Temple's bound for He₂H₇¹⁰⁺ as a heptagonal bipyramid

Nuclei 1–7 (charge 1) are at height z = 0, 1.15 from the z axis, at azimuths 0°, 360/7°, …, 2160/7°; nucleus 8 (charge 2) is at (0,0,1); nucleus 9 (charge 2) is at (0,0,−1). They are held fixed. An electron in ℝ³, at distances r₁, …, r₉ from them, has H = −½Δ − 1/r₁ − … − 1/r₇ − 2/r₈ − 2/r₉ in atomic units. We enclose its ground energy E from a trial function's mean ⟨H⟩ and variance σ².

Bounds are rounded outwards (lower ones down, upper ones up), and gaps come from the printed numbers. Each basis's ⟨H⟩ and Eckart's numerator are rounded up, and ρ and Eckart's denominator down.

The point group D₇h makes the sites within {1–7} and {8,9} equivalent. The distances, which the sums use unrounded, are
site | to 1–7 | to 8,9 | others' charge/distance, summed | ⟨H⟩ in its 1s orbital
1 | 0.998 (×2), 1.80 (×2), 2.24 (×2) | 1.52 (×2) | 6.63 | −6.16
8 | 1.52 (×7) | 2 | 5.59 | −7.55

The ground state has no node, so the group leaves it unchanged, and all trial functions below are invariant too. If ρ is at most the next level of that symmetry, then ⟨(H−E)(H−ρ)⟩ ≥ 0, so E ≥ ⟨H⟩ − σ²/(ρ − ⟨H⟩) once ⟨H⟩ < ρ. Birman–Schwinger with N Sturmian shells on each of the 9 sites and a bounded tail certifies these floors under the first three such levels:
N | lowest | second | third | time
2 | −12.6 | −10.1 | −8.37 | 30 ms
4 | −8.72 | −6.83 | −5.16 | 30 ms
6 | −8.57 | −6.20 | −5.01 | 30 ms
8 | −8.55 | −6.10 | −5.00 | 50 ms
12 | −8.53 | −6.05 | −5.00 | 0.2 s
20 | −8.525 | −6.034 | −4.990 | 3.3 s
So take ρ = −6.04.

As a first trial function u, add up
4e^(−1.5rᵢ²) + e^(−10rᵢ²) for i = 1–7;
10e^(−1.5rᵢ²) + 7e^(−10rᵢ²) for i = 8,9.
With T = −½Δ and V = T − H, normalized u has ⟨T⟩ = 1.29, ⟨V⟩ = 9.50, ‖Tu‖² = 7.11, 2⟨Tu,Vu⟩ = 35.27 and ⟨V²⟩ = 99.10. So ⟨H⟩ is in [−8.21, −8.20] and σ² = ‖Hu‖² − ⟨H⟩² ≈ 7.11 − 35.27 + 99.10 − 67.38, from unrounded integrals, is at most 3.56, which gives E ≥ −8.21 − 3.56/2.16 ≥ −9.86.

Now give each site Gaussians with exponents 0.08×2.5ʲ, j = 0–31 for s, 1–10 for p, 1–6 for d and 2–4 for f, and keep their combinations of that symmetry; the interval integrals take 33 s. Temple uses the Ritz vector, and Lehmann's bound is Temple's maximized over the basis, which grows in j or in angular momentum, whichever gives the smaller σ². The split is the percentage of σ² within 0.06 of a site, from 0.06 to 0.6, and beyond 0.6 (uncertified).
basis | size | ⟨H⟩ | σ² ≤ | split | Temple | Lehmann | its gap/(−E)
s, j≤3 | 8 | −8.144 | 3.99 | 26/46/28 | −10.05 | −9.55 | 16%
sp, j≤3 | 14 | −8.404 | 2.56 | 35/52/13 | −9.49 | −9.13 | 8.5%
sp, j≤6 | 26 | −8.499 | 1.80 | 78/14/8 | −9.24 | −8.82 | 3.8%
sp, j≤10 | 42 | −8.503 | 0.513 | 65/9/26 | −8.72 | −8.63 | 1.5%
sp, j≤15 | 52 | −8.5033 | 0.219 | 18/20/62 | −8.593 | −8.570 | 0.78%
spd, j≤15 | 70 | −8.52300 | 0.0360 | 94/1/5 | −8.5375 | −8.5309 | 0.093%
spd, j≤20 | 80 | −8.52300 | 0.00580 | 60/9/31 | −8.5254 | −8.5251 | 0.025%
spd, j≤25 | 90 | −8.523002 | 0.00284 | 18/19/63 | −8.52415 | −8.52389 | 0.010%
spdf, j≤25 | 99 | −8.523126 | 0.000397 | 89/3/8 | −8.52329 | −8.52328 | 0.0018%
spdf, j≤31 | 111 | −8.5231268 | 7.46×10⁻⁵ | 39/19/42 | −8.523157 | −8.523155 | 0.00033%
In the last row Temple's bound is 7.46×10⁻⁵/2.48 ≈ 3.0×10⁻⁵ under ⟨H⟩, and beats the Sturmian floor −8.525.

Raising the top exponent from 74506 to 7.3×10⁶ divides σ² by 6.2 and lifts Temple's bound by 0.012, while the unrounded ⟨H⟩ moves by 2×10⁻⁸. A missing cusp costs variance in proportion to (charge × ψ)² at the site. The best ψ has |ψ| = 0.27 at {1–7} and |ψ| = 0.76 at {8,9}, which, counting every site, predicts shares of 10% and 90%; within 0.06 of the sites, the row spd, j≤15 has 10% and 90%. In the row sp, j≤6, Lehmann's vector cuts Temple's error, measured from −8.5231268, 2.4-fold although only 81% of it is the wanted state; 18% is the last row's second Ritz state, at −6.03.

Leaving out some of the 111 functions moves the two unrounded bounds as follows:
left out | ⟨H⟩ rises by | Lehmann falls by
j>10 | 1.6×10⁻⁵ | 0.044
exponents up to 0.2 | 8.5×10⁻⁷ | 3.9×10⁻⁶
p | 0.0037 | 0.025
d | 0.0041 | 0.012
f | 0.00012 | 0.00059
those on {1–7} | 0.020 | 0.022
those on {8,9} | 0.096 | 0.036

The second level's floor from N = 2, −10.1, is under E itself and can't serve as ρ. With ρ = −6.83 from N = 4, Temple's last gap would be 4.4×10⁻⁵ in place of 3.0×10⁻⁵. Ignoring symmetry, ρ couldn't exceed the first excited level, about −7.36 (uncertified), which would widen the gap at least 2.1-fold. Lehmann's method with two levels under ρ = −4.99 gives E ≥ −8.523147. Its floor for the second level of this symmetry, with the second Ritz value, puts that level in [−6.02894, −6.02872], which is [2.49418, 2.49443] above E. By Eckart's inequality, at most (⟨H⟩ − E)/(ρ − E) ≤ 2.1×10⁻⁵/2.48 ≤ 8.5×10⁻⁶ of the last Ritz vector's squared norm lies outside the true state. Altogether −8.523147 ≤ E ≤ −8.5231268.